Heisenberg network of seven spins with a staggered mode

With Pauli matrices X, Y, Z, and no cut-off on the quanta, whose energy is the unit,
H = h + a†a + gV(a + a†), g = 0.3,
h = 0.5(X₁X₂ + Y₁Y₂ + Z₁Z₂ + X₂X₃ + Y₂Y₃ + Z₂Z₃ + X₂X₅ + Y₂Y₅ + Z₂Z₅ + X₂X₆ + Y₂Y₆ + Z₂Z₆ + X₃X₄ + Y₃Y₄ + Z₃Z₄ + X₄X₅ + Y₄Y₅ + Z₄Z₅ + X₄X₆ + Y₄Y₆ + Z₄Z₆ + X₆X₇ + Y₆Y₇ + Z₆Z₇),
V = Z₁ − Z₂ + Z₃ − Z₄ + Z₅ + Z₆ − Z₇.
Enclose the lowest energy E.

Bounds are rounded outwards (lower ones down, upper ones up). Gaps come from the printed numbers.

h has the lowest level −6.451. With |A|² = A†A, dropping |a + gV|² leaves h − 0.09V² ≥ −9.570, where
V² = 7 − 2(Z₁Z₂ − Z₁Z₃ + Z₁Z₄ − Z₁Z₅ − Z₁Z₆ + Z₁Z₇ + Z₂Z₃ − Z₂Z₄ + Z₂Z₅ + Z₂Z₆ − Z₂Z₇ + Z₃Z₄ − Z₃Z₅ − Z₃Z₆ + Z₃Z₇ + Z₄Z₅ + Z₄Z₆ − Z₄Z₇ − Z₅Z₆ + Z₅Z₇ + Z₆Z₇).
The bound ignores the commutators
C = [h, V] = 2i(X₁Y₂ − Y₁X₂ − X₂Y₃ + Y₂X₃ − X₂Y₅ + Y₂X₅ − X₂Y₆ + Y₂X₆ + X₃Y₄ − Y₃X₄ − X₄Y₅ + Y₄X₅ − X₄Y₆ + Y₄X₆ + X₆Y₇ − Y₆X₇),
D = [V, C] = −8(X₁X₂ + Y₁Y₂ + X₂X₃ + Y₂Y₃ + X₂X₅ + Y₂Y₅ + X₂X₆ + Y₂Y₆ + X₃X₄ + Y₃Y₄ + X₄X₅ + Y₄Y₅ + X₄X₆ + Y₄Y₆ + X₆X₇ + Y₆Y₇),
C†C = 64 − 8(Z₁Z₂ − X₁X₃ − Y₁Y₃ − X₁X₅ − Y₁Y₅ − X₁X₆ − Y₁Y₆ + Z₂Z₃ + Z₂Z₅ + Z₂Z₆ − X₂X₇ − Y₂Y₇ + Z₃Z₄ + Z₄Z₅ + Z₄Z₆ − X₄X₇ − Y₄Y₇ + Z₆Z₇) + 24(X₂X₄ + Y₂Y₄) + 16(X₃X₅ + Y₃Y₅ + X₃X₆ + Y₃Y₆ + X₅X₆ + Y₅Y₆) + 8(X₁Y₂X₃Y₄ − X₁Y₂Y₃X₄ − Y₁X₂X₃Y₄ + Y₁X₂Y₃X₄ − X₁Y₂X₄Y₅ + X₁Y₂Y₄X₅ + Y₁X₂X₄Y₅ − Y₁X₂Y₄X₅ − X₁Y₂X₄Y₆ + X₁Y₂Y₄X₆ + Y₁X₂X₄Y₆ − Y₁X₂Y₄X₆ + X₁Y₂X₆Y₇ − X₁Y₂Y₆X₇ − Y₁X₂X₆Y₇ + Y₁X₂Y₆X₇ − X₂X₃Y₄Y₅ − X₂Y₃Y₄X₅ − Y₂X₃X₄Y₅ − Y₂Y₃X₄X₅ − X₂X₃Y₄Y₆ − X₂Y₃Y₄X₆ − Y₂X₃X₄Y₆ − Y₂Y₃X₄X₆ − X₂Y₃X₆Y₇ + X₂Y₃Y₆X₇ + Y₂X₃X₆Y₇ − Y₂X₃Y₆X₇ − X₂Y₄X₅Y₆ − X₂Y₄Y₅X₆ − Y₂X₄X₅Y₆ − Y₂X₄Y₅X₆ − X₂Y₅X₆Y₇ + X₂Y₅Y₆X₇ + Y₂X₅X₆Y₇ − Y₂X₅Y₆X₇ + X₃Y₄X₆Y₇ − X₃Y₄Y₆X₇ − Y₃X₄X₆Y₇ + Y₃X₄Y₆X₇ − X₄Y₅X₆Y₇ + X₄Y₅Y₆X₇ + Y₄X₅X₆Y₇ − Y₄X₅Y₆X₇) + 16(X₂Y₃X₄Y₅ + Y₂X₃Y₄X₅ + X₂Y₃X₄Y₆ + Y₂X₃Y₄X₆ + X₂X₄Y₅Y₆ + Y₂Y₄X₅X₆).

Eigenstates have ⟨[H, Va]⟩ = ⟨(C − V)a − gV²⟩ = 0. Adding cg times this and its adjoint turns the square into |a + g(1 − c)V − gcC|², and leaves h − g²[(1 + c²)V² − c(1 − c)D + c²C†C]. Its lowest level, a lower bound on E for any c, is at least −9.487 at c = 0.03, −9.451 at 0.05, −9.431 at 0.1, −9.516 at 0.15 and −9.712 at 0.2 (near the best of eleven values tried, 60 ms in all). For c = 0.1 the operator is
h − 0.0909V² + 0.0081D − 0.0009C†C.

The adiabatic bound works with the coordinate q = (a + a†)/2 instead. The zero-point energy of an oscillator of frequency κ gives a†a ≥ (1 − κ²)q² − (1 − κ)/2, and what is left can be minimized at each q. The lowest level of h + 0.6qV is concave in q, so it lies above its chords, and its slope is at most 4.2 in size. At q = 0, ±0.4, …, ±2.8 it is at least −6.452, −7.465, −8.811, −10.271, −11.791, −13.349, −14.932, −16.533. With κ = 0.05 the worst piece is −5.559 − 3.895q + 0.9975q² − 0.475, at q ≈ 1.952, so E ≥ −9.837. A finer and wider grid gives −9.835 at κ = 0.05, and a coherent state at q = 2 gives E ≤ −9.348.

Ritz gives −7.378 with 1 quantum, −8.053 with 2, −8.825 with 4, −9.315 with 8 and −9.369495 with 16. From below, E ≥ x if every 128×128 pivot Fₙ = h + n − x − (n + 1)g²VFₙ₊₁⁻¹V is positive, where a completed square shows Fₙ ≥ n/2 for large n. With that and Ritz at 35 quanta, E is in [−9.3695064, −9.3695063] (0.6 s). Relative to the shift from h's level (≈ 2.92) the gaps are 6.9% (square), 2.1% (commutator) and 16% (adiabatic).

uncertified means | h | V² | D | C†C
lowest level at c = 0 | −5.78 | 42.07 | 37.38 | 111.16
at c = 0.1 | −5.59 | 43.96 | 31.92 | 118.82
Ritz state, with ⟨a†a⟩ ≈ 3.8 | −5.52 | 44.30 | 30.49 | 124.48

As g varies, with the lower bounds on the left:
g | square | commutator (c) | adiabatic (κ) | E | coherent state
0.075 | −6.586 | −6.554 (0.15) | −6.724 (0.7) | [−6.531, −6.530] | −6.499
0.15 | −7.049 | −6.946 (0.15) | −7.237 (0.3) | [−6.879, −6.878] | −6.824
0.225 | −8.000 | −7.859 (0.1) | −8.224 (0.15) | [−7.787, −7.786] | −7.754
0.3 | −9.570 | −9.431 (0.1) | −9.835 (0.05) | [−9.370, −9.369] | −9.348
0.45 | −14.620 | −14.508 (0.05) | −14.961 (0.05) | [−14.470, −14.469] | −14.460
0.6 | −22.089 | −22.008 (0.03) | −22.479 (0) | [−21.982, −21.981] | −21.971